Si–D stretches of fluoro(methyl)silane, deuterated, with 4 quanta

In fluoro(methyl)silane (SMILES C[SiH2]F), take 2 Si–D bonds that share their Si atom (with D in place of H), namely those of the SiD₂ group, and no other motion. With Δrᵢ a bond's extension and Morse parameters a = 1.47 Å⁻¹, let xᵢ = aᵢΔrᵢ ∈ ℝ, pᵢ = −i∂/∂xᵢ and yᵢ = 1 − exp(−xᵢ). Masses, angles and B3LYP/def2-SVP force constants, rounded, give in cm⁻¹

H = 19.4(p₁² + p₂²) − 0.89p₁p₂ + 33600(y₁² + y₂²) + 760y₁y₂.

With eigenvalues E₀ ≤ E₁ ≤ … counted by multiplicity, enclose the cluster E₁₀ to E₁₄, in which the bonds share 4 quanta. All claims are about this model, not about experiment.

Bounds, including derived ones and the highest Ritz value, are rounded outwards (lower ones down, upper ones up), and the fraction paid for each cross term is rounded up. Percentages come from the printed numbers.

Uncoupled, the Morse levels are 1614.732(v + ½) − 19.4(v + ½)². In products of those states the cluster's diagonal energies are 7676.9 for |40⟩, |04⟩; 7794.7 for |31⟩, |13⟩; 7833.9 for |22⟩. Moving one quantum gives elements such as ⟨40|H|31⟩ = −17.1 and ⟨31|H|22⟩ = −20.9; for harmonic bonds 1 and 2 with a single quantum it would be −0.445·41.62 + 380/41.62 = −9.4, where 41.62 is √(33600/19.4). The eigenvalues of this block are the usual local-mode estimate, and are not bounds.

To count levels, pay for each cross term out of its two squares (2|ab| ≤ a² + b²). That leaves 0.977 of the pᵢ² terms and 0.988 of the yᵢ² terms, so H is at least a sum of Morse oscillators with levels 1586.450(v + ½) − 18.9538(v + ½)². It gives E₁₀ ≥ 7543.6, which is 130 too low. But it has just 15 states with at most 4 quanta, and the lowest of the others, |05⟩, proves E₁₅ ≥ 8940.6.

That is 1090 above the highest Ritz value in those 15 products, 7850.84, so Temple's inequality, with that Ritz vector's variance, gives E₁₄ ≥ 7845.37. For the other levels it would divide by spacings inside the cluster. Lehmann's method needs only the outer gap: if (H − λ)(H − 8940.6) is negative on a j-dimensional space, then E_(15−j) > λ. The table gives the distance between Lehmann's and Ritz's bounds before rounding (but with their floating-point margins), for three levels and for the widest in the cluster, which is also given relative to the cluster's spread of 176.

quanta in the basis | functions | E₀ | E₁₀ | E₁₄ | widest | widest/spread | time
≤ 4 | 15 | 9.6×10⁻⁶ | 2.8 | 5.5 | 5.5 | 3.1% | 20 ms
≤ 6 | 28 | 1.6×10⁻⁷ | 0.31 | 0.28 | 0.70 | 0.40% | 30 ms
≤ 8 | 45 | 1.2×10⁻⁷ | 0.0023 | 0.0030 | 0.0031 | 0.0018% | 40 ms
≤ 10 | 66 | 1.6×10⁻⁷ | 3.5×10⁻⁵ | 4.2×10⁻⁵ | 4.8×10⁻⁵ | 2.7×10⁻⁵% | 40 ms

The best enclosures are 1604.90765 ≤ E₀ ≤ 1604.90766 and the following. The last column is the Ritz state's weight on products with all quanta in one bond, uncertified.

level | enclosure | block's eigenvalue | which is | weight
E₁₀ | [7673.20514, 7673.20518] | 7674.34 | too high | 0.98
E₁₁ | [7673.39775, 7673.39779] | 7674.54 | too high | 0.98
E₁₂ | [7779.38141, 7779.38146] | 7780.55 | too high | 0.02
E₁₃ | [7796.57055, 7796.57061] | 7797.71 | too high | 0.02
E₁₄ | [7848.87641, 7848.87647] | 7849.99 | too high | 0.002

The same calculation encloses the lower clusters. The lowest 2 levels of a cluster span [18.110, 18.111] with 1 quantum, [7.2603, 7.2604] with 2, [1.5007, 1.5008] with 3 and [0.19257, 0.19265] with 4. So for these Si–D bonds the span provably shrinks from 1 to 4 quanta.

Gaps and ratios use the printed bounds unless stated. Intermediate decimals and uncertified values are each rounded from full precision.